Weighted Anderson clusters for the spin-(1, ½, ½, ½) Heisenberg AB₃ chain

Each cell n ∈ ℤ has spins aₙ, bₙ, cₙ and dₙ of lengths 1, ½, ½ and ½ (ħ = 1), and

H = Σₙ [aₙ·bₙ + aₙ·cₙ + aₙ·dₙ + bₙ·aₙ₊₁ + cₙ·aₙ₊₁ + dₙ·aₙ₊₁].

Bound the ground-state energy per cell, e, by sharing each coupling among its copies in a finite cluster, equally and then optimally.

Gaps and percentage ranges come from the printed, rounded bounds, and the ranges are rounded outwards (lower ends down, upper ends up).

If the translates of K add up to H, then e is at least K's lowest level. All bounds are verified and rounded outwards. On the consecutive sites a₁, b₁, c₁, d₁, a₂ (written a₁…a₂), equal shares give

K = a₁·b₁ + a₁·c₁ + a₁·d₁ + b₁·a₂ + c₁·a₂ + d₁·a₂.

The sectors of K begin at −4.5 for total spin ½ (6 multiplets), −3 for 3/2 (7), −0.5 for 5/2 (4) and 3 for 7/2 (1). So e ≥ −4.5.

On a₁…c₂, equal shares give

K = (1/2) (a₁·b₁ + a₂·b₂ + a₁·c₁ + a₂·c₂) + a₁·d₁ + b₁·a₂ + c₁·a₂ + d₁·a₂.

The sectors of K begin at −4.3313 for total spin ½ (19 multiplets), −3.840 for 3/2 (24), −2.563 for 5/2 (16), −0.289 for 7/2 (6) and 3 for 9/2 (1). So e ≥ −4.332.

The lowest multiplet has ⟨a₁·b₁⟩ = −0.72 and ⟨a₂·b₂⟩ = −0.64; ⟨a₁·c₁⟩ = −0.72 and ⟨a₂·c₂⟩ = −0.64. To first order, moving part of a positive coupling to a copy with a higher mean raises the level. Optimizing and rounding gives

K = 0.25 a₁·b₁ + 0.75 a₂·b₂ + 0.25 a₁·c₁ + 0.75 a₂·c₂ + a₁·d₁ + b₁·a₂ + c₁·a₂ + d₁·a₂.

The sectors of K begin at −4.3114 for total spin ½, −3.887 for 3/2, −2.751 for 5/2, −0.391 for 7/2 and 3 for 9/2. So e ≥ −4.312.

Matrix-product states of bond dimension χ give e ≤ −3.514 (χ = 2), −3.821 (χ = 4), −3.860 (χ = 8) and −3.861 (χ = 16 to 48). For 11 of the 23 clusters tried, picked by their results, the table has the lower bound with equal shares, that level's total spin, and the bound with optimized shares. A gap is the distance to −3.861 as a fraction of |e| ≈ 3.861.

cluster | spins | states | equal shares | total spin | gap | optimized | gap | time
a₁…a₂ | 5 | 72 | −4.5 | ½ | 17% | −4.5 | 17% | 0.01 s
a₁…b₂ | 6 | 144 | −4.536 | 0 | 17% | −4.5 | 17% | 0.03 s
b₁…d₂ | 7 | 192 | −4 | 2 | 3.6% | −4 | 3.6% | 0.01 s
a₁…c₂ | 7 | 288 | −4.332 | ½ | 12% | −4.312 | 12% | 0.02 s
c₁…a₃ | 7 | 288 | −4.332 | ½ | 12% | −4.312 | 12% | 0.02 s
d₁…b₃ | 7 | 288 | −4.436 | ½ | 15% | −4.411 | 14% | 0.03 s
a₁…d₂ | 8 | 576 | −4.128 | 1 | 6.9% | −4 | 3.6% | 0.03 s
b₁…b₃ | 9 | 1152 | −4.109 | 3/2 | 6.4% | −3.995 | 3.5% | 0.09 s
b₁…c₃ | 10 | 2304 | −4.036 | 2 | 4.5% | −3.977 | 3.0% | 0.1 s
b₁…d₃ | 11 | 4608 | −3.937 | 5/2 | 2.0% | −3.926 | 1.7% | 0.2 s
a₁…d₃ | 12 | 13824 | −4.029 | 3/2 | 4.4% | −3.925 | 1.7% | 0.9 s

So −3.925 ≤ e ≤ −3.861. The lower bound comes from the row a₁…d₃, whose shares are listed below. The cluster d₁…b₃, which cuts a₁·d₁, b₁·a₂, c₁·a₂ on the left and a₃·c₃, a₃·d₃, b₃·a₄ on the right, leaves an optimized gap of 0.550, which is 4.0 times the 0.139 of b₁…d₂, which cuts a₁·b₁, a₁·c₁, a₁·d₁ on the left and b₂·a₃, c₂·a₃, d₂·a₃ on the right.

On a₁…d₃, the rounded shares below, listed from left to right, prove e ≥ −3.925. At the optimum, some state of the lowest level gives all copies of a term one mean. The means are uncertified.

term | copies' means at equal shares | new shares | common mean at the optimum | trial state
aₙ·bₙ | −0.77, −0.58, −0.61 | 0.02, 0.56, 0.42 | −0.652 | −0.644
aₙ·cₙ | −0.77, −0.58, −0.61 | 0.02, 0.56, 0.42 | −0.652 | −0.644
aₙ·dₙ | −0.77, −0.58, −0.61 | 0.02, 0.56, 0.42 | −0.652 | −0.644
bₙ·aₙ₊₁ | −0.68, −0.69 | 0.45, 0.55 | −0.656 | −0.644
cₙ·aₙ₊₁ | −0.68, −0.69 | 0.45, 0.55 | −0.656 | −0.644
dₙ·aₙ₊₁ | −0.68, −0.69 | 0.45, 0.55 | −0.656 | −0.644

The classical energy is −3, so fluctuations deepen it by 28.7 to 30.9%. Linear spin-wave theory gives −3.8281, above [−3.925, −3.861].

With coupling J on dₙ·aₙ₊₁, the cluster a₁…c₂ has these rounded best shares. The upper bounds use χ ≤ 16.

J | equal-share bound | shares of aₙ·bₙ | aₙ·cₙ | e ≥ | e ≤
0.25 | −3.944 | 0.55, 0.45 | 0.55, 0.45 | −3.943 | −3.449
0.5 | −4.053 | 0.45, 0.55 | 0.45, 0.55 | −4.052 | −3.570
1.5 | −4.674 | 0.1, 0.9 | 0.1, 0.9 | −4.621 | −4.208
2 | −5.061 | 0, 1 | 0, 1 | −4.968 | −4.595